Six s and d bosons between the U(5), O(6) and SU(3) limits: the lowest L = 2 level

In the interacting boson model of a nucleus, six bosons occupy one s and five d states. With n_d the number of d bosons, d̃_m = (−1)^m d_(−m) and T_k = [d† × d̃] coupled to rank k,
H = 50 n_d − Q·Q + 5 T₃·T₃, Q = d†s + s†d̃ − 0.6 (√7/2) T₂,
in units of the quadrupole strength. Bound E, the lowest energy with angular momentum L = 2.

After allowing for any numerical error, bounds are rounded outwards (lower ones down, upper ones up), and gaps come from the printed numbers. In the pair matrices, diagonal elements are rounded down, and the others away from zero.

Q = 0.4 Q′ + 0.6 Q″ mixes generators of O(6) and SU(3), so Q·Q = 0.4 Q′·Q′ + 0.6 Q″·Q″ − 0.42 T₂·T₂. In the labels σ of O(6) and τ of O(5), Q′·Q′ = σ(σ + 4) − τ(τ + 3), while Q″·Q″ = C/2 − 3L(L + 1)/8 with the SU(3) Casimir C = λ² + μ² + λμ + 3λ + 3μ, and T₂·T₂ = [4n_d(n_d + 5) − 4τ(τ + 3) + L(L + 1)]/14. Also T₃·T₃ = τ(τ + 3)/2 − L(L + 1)/10. So at L = 2, H = f − 0.4 σ(σ + 4) − 0.3 C, with f = 50.6 n_d + 0.12 n_d² + 2.78 τ(τ + 3) − 1.47, and E is at least the sum of the parts' minima. This L allows τ = 1, 2, 4, 5 with n_d = τ, τ + 2, …, and f is least at n_d = 1, τ = 1. With σ ≤ 6 and C ≤ 12·15 (at λ = 12, μ = 0), E ≥ 60.37 − 24 − 54 ≥ −17.63. The first two parts both conserve τ, and together are tridiagonal in n_d, since σ(σ + 4) = 6·10 − P†P with P = d̃·d̃ − s². At τ = 1 the diagonal is (44.37, 146.53, 256.05) and the off-diagonal −0.4·(√280, √216), with no eigenvalue below 43.93. Next, τ = 2 has none below 108.48, τ = 4 none below 257.41 and τ = 5 none below 341.73. So E ≥ 43.93 − 54 ≥ −10.07.

H is also a sum over 15 pairs, once one-body terms are shared among 5 partners. On the pair states (s², d²) of spin 0, (sd, d²) of spin 2 and d² of spin 4, the pair Hamiltonian, rounded so that its lowest eigenvalues can only fall, is [−2, −4.4722; −4.4722, 6.888], [8.074, 2.245; 2.245, 30.418] and 22.788, with lowest eigenvalues ≥ −3.8608, 7.8506 and 22.788. So E ≥ 15·(−3.8608) ≥ −57.92. Fixing ⟨L·L⟩ = 6 gives −24.46.

Squares of one-body operators can't be negative, so they can be subtracted from H first, as can any multiple of L·L − 6, which vanishes in this sector. The best choice, rounded, is O₁†·O₁ + 2.17 (L·L − 6), with O₁ = −0.3 d†s + 2.5 s†d̃. The pair matrices become [−1.312, −1.1181; −1.1181, 26.088], [−1.342, 2.245; 2.245, 36.598] and −1.412, with lowest eigenvalues ≥ −1.3576, −1.4744 and −1.412. So E ≥ 15·(−1.4744) ≥ −22.12. Unrounded, the bound is −20.36. Reoptimized, it falls to −24.46 without the squares of rank 2, while any other one kind can be left out to these digits.

The lowest L = 2 states of the three symmetry limits, and diagonalization (41 states), give upper bounds. The relaxations' moments are uncertified.
source | bound on E | ⟨n_d⟩ | ⟨n_d²⟩ | ⟨Q·Q⟩ | ⟨T₃·T₃⟩
U(5) vibrator | ≤ 20.38 | 1.00 | 1.00 | 36.63 | 1.40
O(6) γ-soft rotor | ≤ 69.36 | 2.43 | 7.43 | 59.07 | 1.40
SU(3) rotor | ≤ 137.89 | 3.73 | 15.38 | 68.10 | 3.93
diagonalization | ≤ 16.98 | 1.07 | 1.27 | 43.61 | 1.43
with squares (40 ms) | ≥ −20.36 | 0.27 | 1.55 | 35.97 | 0.40
pairs and L·L (20 ms) | ≥ −24.46 | 0.43 | 2.57 | 46.09 | 0.04
So −10.07 ≤ E ≤ 16.98, with the lower bound from the tridiagonal matrices. Relative to the quadrupole energy 43.61, the gaps are 79% for the separate Casimirs, 62% for the tridiagonal bound, 95% for pairs with ⟨L·L⟩ fixed and 86% with squares. Those last two fix only the mean of L·L, and mixing 1/26 of the true L = 12 level into the L = 0 one meets that at the energy (1/26)·341.82 + (25/26)·(−33.31) ≈ −18.88, which no positivity condition could exclude.

Two lower bounds and the upper bound, for even L up to 8:
L | tridiagonal | with squares | E ≤
0 | −66.49 | −33.35 | −33.31
2 | −10.07 | −20.36 | 16.98
4 | 51.05 | 11.03 | 72.26
6 | 116.83 | 63.46 | 132.50
8 | 187.24 | 136.70 | 197.61
E(2) − E(0) lies between 23.24 and 50.33, and the ratio [E(4) − E(0)]/[E(2) − E(0)] between 1.67 and 4.55.